Frustrating spins 1 on a 7-site fragment of the face-centred cubic lattice

All 7 sites have spin s = 1. H = Σ J Sᵢ·Sⱼ over 10 bonds:
J = 1 on 1–2, 1–5, 2–3, 2–7, 4–7, 6–7
J = x on 2–4, 2–6, 3–7, 4–6
As x rises from 0, bound the first point x* at which the ground state's total spin changes.

Bounds are rounded outwards (lower ones down, upper ones up), and the intercepts and slopes of the states' lines are rounded up. Percentages come from the printed bounds.

Write H = A + xB. For x ≤ 0, Lieb–Mattis applies to the sublattices {1,3,7} and {2,4,5,6}, of spins 3×1 = 3 and 4×1 = 4, so S = 1. Let E be the lowest energy with S = 1, and F that of the other 7 sectors. Certified diagonalization (<0.1 s) gives, at x = 0:
S | multiplets | energy ≥ | slope ⟨B⟩ ≤
0 | 36 | −7.599 | 3.195
1 | 91 | −8.235 | 3.490
2 | 105 | −7.704 | 2.843
3 | 84 | −6.620 | 2.523
4 | 49 | −4.777 | 2.556
The 3 sectors left out have energy ≥ −2.192.

Split B into solvable pieces, with S(…) summing spins:
  0.5 S(2,4,6)² ≥ 0
  S₃·S₇ ≥ −1×(1 + 1) = −2
Subtract the squares' s(s+1) terms, 1.5×2 = 3. So B ≥ −2 − 3 = −5. By Weyl, F ≥ −7.704 − 5x while E's state at x = 0 gives E ≤ −8.234 + 3.49x, so x* ≥ 0.53/8.49 ≥ 0.0624.

E and F are concave, so they lie above their chords and below their states' lines ⟨A⟩ + x⟨B⟩. The spin holds while one of E's lines is under F's chords, and has changed once one of F's lines is under E's chords. A coarse scan first finds the spin changed at x = 1, so start there.
x = 1: E ≥ −8.602 with line −5.783 − 2.818x, and F ≥ −8.646 (S = 0) with line −4.832 − 3.813x.
  −8.234 + 3.49x minus F's chord is −0.53 at 0 and 3.902 at 1, so x* ≥ 1×0.53/4.432 ≥ 0.11.
  −4.832 − 3.813x minus E's chord is 3.403 at 0 and −0.043 at 1, so x* ≤ 1×3.403/3.446 ≤ 0.99.
x = 0.5: E ≥ −7.477 with line −6.846 − 1.26x, and F ≥ −7.18 (S = 0) with line −6.559 − 1.241x.
  −8.234 + 3.49x minus F's chord is −0.53 at 0 and 0.691 at 0.5, so x* ≥ 0.5×0.53/1.221 ≥ 0.21.
  −4.832 − 3.813x minus E's chord is 0.7385 at 0.5 and −0.043 at 1, so x* ≤ 0.5 + 0.5×0.7385/0.7815 ≤ 0.98.
x = 0.4: E ≥ −7.393 with line −7.255 − 0.344x, and F ≥ −7.102 (S = 0) with line −6.95 − 0.377x.
  [0, 0.4] is safe: at worst, where two of E's lines meet at 0.979/3.834, −7.342 < −7.320.
  [0.4, 0.5] is safe: at worst, where two of E's lines meet at 0.409/0.916, −7.408 < −7.139.
  −6.846 − 1.26x minus F's chord is −0.296 at 0.5 and 0.54 at 1, so x* ≥ 0.5 + 0.5×0.296/0.836 ≥ 0.67.
x = 0.8: E ≥ −8.071 with line −6.095 − 2.468x, and F ≥ −7.925 (S = 0) with line −5.251 − 3.341x.
  [0.5, 0.8] is safe: at worst, at 0.8, −8.069 < −7.925.
  −5.783 − 2.818x minus F's chord is −0.1124 at 0.8 and 0.045 at 1, so x* ≥ 0.8 + 0.2×0.1124/0.1574 ≥ 0.942.
  −4.832 − 3.813x minus E's chord is 0.1886 at 0.8 and −0.043 at 1, so x* ≤ 0.8 + 0.2×0.1886/0.2316 ≤ 0.963.
x = 0.95: E ≥ −8.4627 with line −5.8534 − 2.7464x, and F ≥ −8.4573 (S = 0) with line −4.9194 − 3.7239x.
  [0.8, 0.95] is safe: at worst, at 0.95, −8.462 < −8.458.
  −5.8534 − 2.7464x minus F's chord is −0.00518 at 0.95 and 0.0462 at 1, so x* ≥ 0.95 + 0.05×0.00518/0.05138 ≥ 0.9550.
  −4.9194 − 3.7239x minus E's chord is 0.005595 at 0.95 and −0.0413 at 1, so x* ≤ 0.95 + 0.05×0.005595/0.046895 ≤ 0.9560.

So 0.9550 ≤ x* ≤ 0.9560. The width is 0.10% of the lower end, and Weyl's bound reached 6.5% of that end. To first order in x, S = 2 would cross at (−7.704 + 8.235)/(3.49 − 2.843) ≈ 0.821. Classical spins start to cant near 0.250. Further diagonalization finds a ground state with S = 0 at x = 0.958, 1, 1.5, 2, 3, 5 and 10.